Barta bounds for the 1sσ level of ClNa²⁷⁺ at R = 0.12

An electron in ℝ³ has H = −½Δ − 17/r_A − 11/r_B in atomic units, with A and B fixed 0.12 apart. With ξ = (r_A+r_B)/0.12 and η = (r_B−r_A)/0.12, 1sσ is f(ξ)g(η), where f has no node and g has no node. We enclose its energy E without any integral.

Bounds are rounded outwards (lower ones down, upper ones up). Gaps come from the printed bounds.

The atomic ψ = exp(−17r_A) has Hψ/ψ = −289/2 − 11/r_B, which has no floor. With both cusps, exp(−17r_A − 11r_B) has Hψ/ψ = −205 − 187cos θ, where AB subtends θ at the electron, so −392 ≤ E ≤ −18.

For E = −(1250/9)p², 2r_Ar_B(H−E) acts on fg as the sum of
X = −(ξ²−1)∂² − 2ξ∂ + p²(ξ²−1) − 3.36ξ and Y = −(1−η²)∂² + 2η∂ + p²(1−η²) − 0.72η.
X's lowest eigenvalue α and Y's lowest β grow with p and cancel at 1sσ, so α + β ≥ 0 at some p proves E ≥ −(1250/9)p². By Barta's inequality they lie within the ranges of Xf/f and Yg/g for positive trial functions.

From below, take p = 1.33, t = (ξ−1)/(ξ+1) in [0,1), and f = (ξ+1)^(0.27) e^(−1.33ξ)h(t). Then Xf/f has the term (2.66×1.27 − 3.36)ξ ≥ 0.0182, and the rest is −0.9882 − 0.0729t − [t(1−t)²h″ + (1 − 6.78t + 0.46t²)h′]/h. Put h = exp(∫v dt) with v = 0.01. That makes the rest
−0.9982 − 0.0052t − 0.0044t² − 0.0001t³,
which runs from −0.9982 at t = 0 to −1.0079 at 1. Adding the ξ term's 0.0182, α ≥ −0.990.
Put g = exp(∫v dη) with v = 0.46 + 0.54η − 0.14η². Then Yg/g = 1.7689 − 0.72η − 1.7689η² − (1−η²)(0.7516 + 0.2168η + 0.1628η² − 0.1512η³ + 0.0196η⁴) + 2η(0.46 + 0.54η − 0.14η²)
= 1.0173 − 0.0168η − 0.1001η² + 0.088η³ + 0.1432η⁴ − 0.1512η⁵ + 0.0196η⁶,
whose turning and end values are 1.1600 at η = −1, 1.0029 at −0.55, 1.0180 at −0.08, 0.9978 at 0.65, 1.0005 at 0.94 and 1.0000 at 1. So β ≥ 0.997, α + β ≥ 0.007, and E ≥ −(1250/9)(1.33)² ≥ −245.7. Here and below, coefficients are shown rounded, but each step and value uses the exact ones.

From above, take p = 1.318, and f = (ξ+1)^(0.27) e^(−1.318ξ)h(t). Then Xf/f has the term (2.636×1.27 − 3.36)ξ ≤ −0.01228, and the rest is −0.9817 − 0.0729t − [t(1−t)²h″ + (1 − 6.732t + 0.46t²)h′]/h. Put h = exp(∫v dt) with v = 0.01. That makes the rest
−0.9917 − 0.0057t − 0.0044t² − 0.0001t³,
which runs from −0.9917 at t = 0 to −1.0019 at 1. Adding the ξ term's −0.01228, α ≤ −1.004.
Put g = exp(∫v dη) with v = 0.49 + 0.5η − 0.13η². Then Yg/g = 1.7371 − 0.72η − 1.7371η² − (1−η²)(0.7401 + 0.23η + 0.1226η² − 0.13η³ + 0.0169η⁴) + 2η(0.49 + 0.5η − 0.13η²)
= 0.9970 + 0.03η − 0.1196η² + 0.1η³ + 0.1057η⁴ − 0.13η⁵ + 0.0169η⁶,
whose turning and end values are 1.0000 at η = −1, 0.9320 at −0.73, 0.9992 at 0.17, 0.9974 at 0.49, 1.0016 at 0.90 and 1.0000 at 1. So β ≤ 1.002, α + β ≤ −0.002, and E ≤ −(1250/9)(1.318)² ≤ −241.2.

At p = 1.33, α's floor −0.990 becomes −1.05 without the coefficient 0.01. At p = 1.33, β's floor 0.997 becomes 0.08 without the coefficient 0.46, −0.08 without the coefficient 0.54 and 0.88 without the coefficient −0.14. Without (ξ+1)^(0.27), Xf/f would fall like −0.7ξ and give no bound.

Tuning p and the polynomials in the two exponents, of the listed degrees in t and η, gives these bounds on E. It starts from a fit to the finite-difference results below. The slack is how far the floors lie under α and β at the true p.
degrees | lower | upper | gap/(−E) | slack under α, β | time
0, 0 | −544 | −189 | 146% | 0.06, 2 | 4 ms
0, 1 | −393 | −222 | 70% | 0.06, 1 | 40 ms
1, 2 | −252 | −235 | 7.0% | 0.0006, 0.1 | 90 ms
1, 3 | −243.7 | −242.0 | 0.70% | 0.0006, 0.009 | 80 ms
2, 4 | −243.5 | −242.2 | 0.54% | 1×10⁻⁵, 0.007 | 0.1 s
3, 6 | −242.893 | −242.838 | 0.023% | <10⁻⁶, 0.0004 | 90 ms
4, 8 | −242.8647 | −242.8631 | 0.00066% | <10⁻⁶, 9×10⁻⁶ | 0.1 s

Finite differences, uncertified, give E ≈ −242.864 and α = −β ≈ −0.9968. At degree 3, the best Yg/g touches its floor at −0.54 (weight 0.33), 0.63 (weight 0.56) and 1.00 (weight 0.11), the weights being the Lagrange multipliers of the search for the highest floor. As a distribution these have ⟨η⟩ = 0.28 and ⟨η²⟩ = 0.43, against the true 0.32 and 0.41.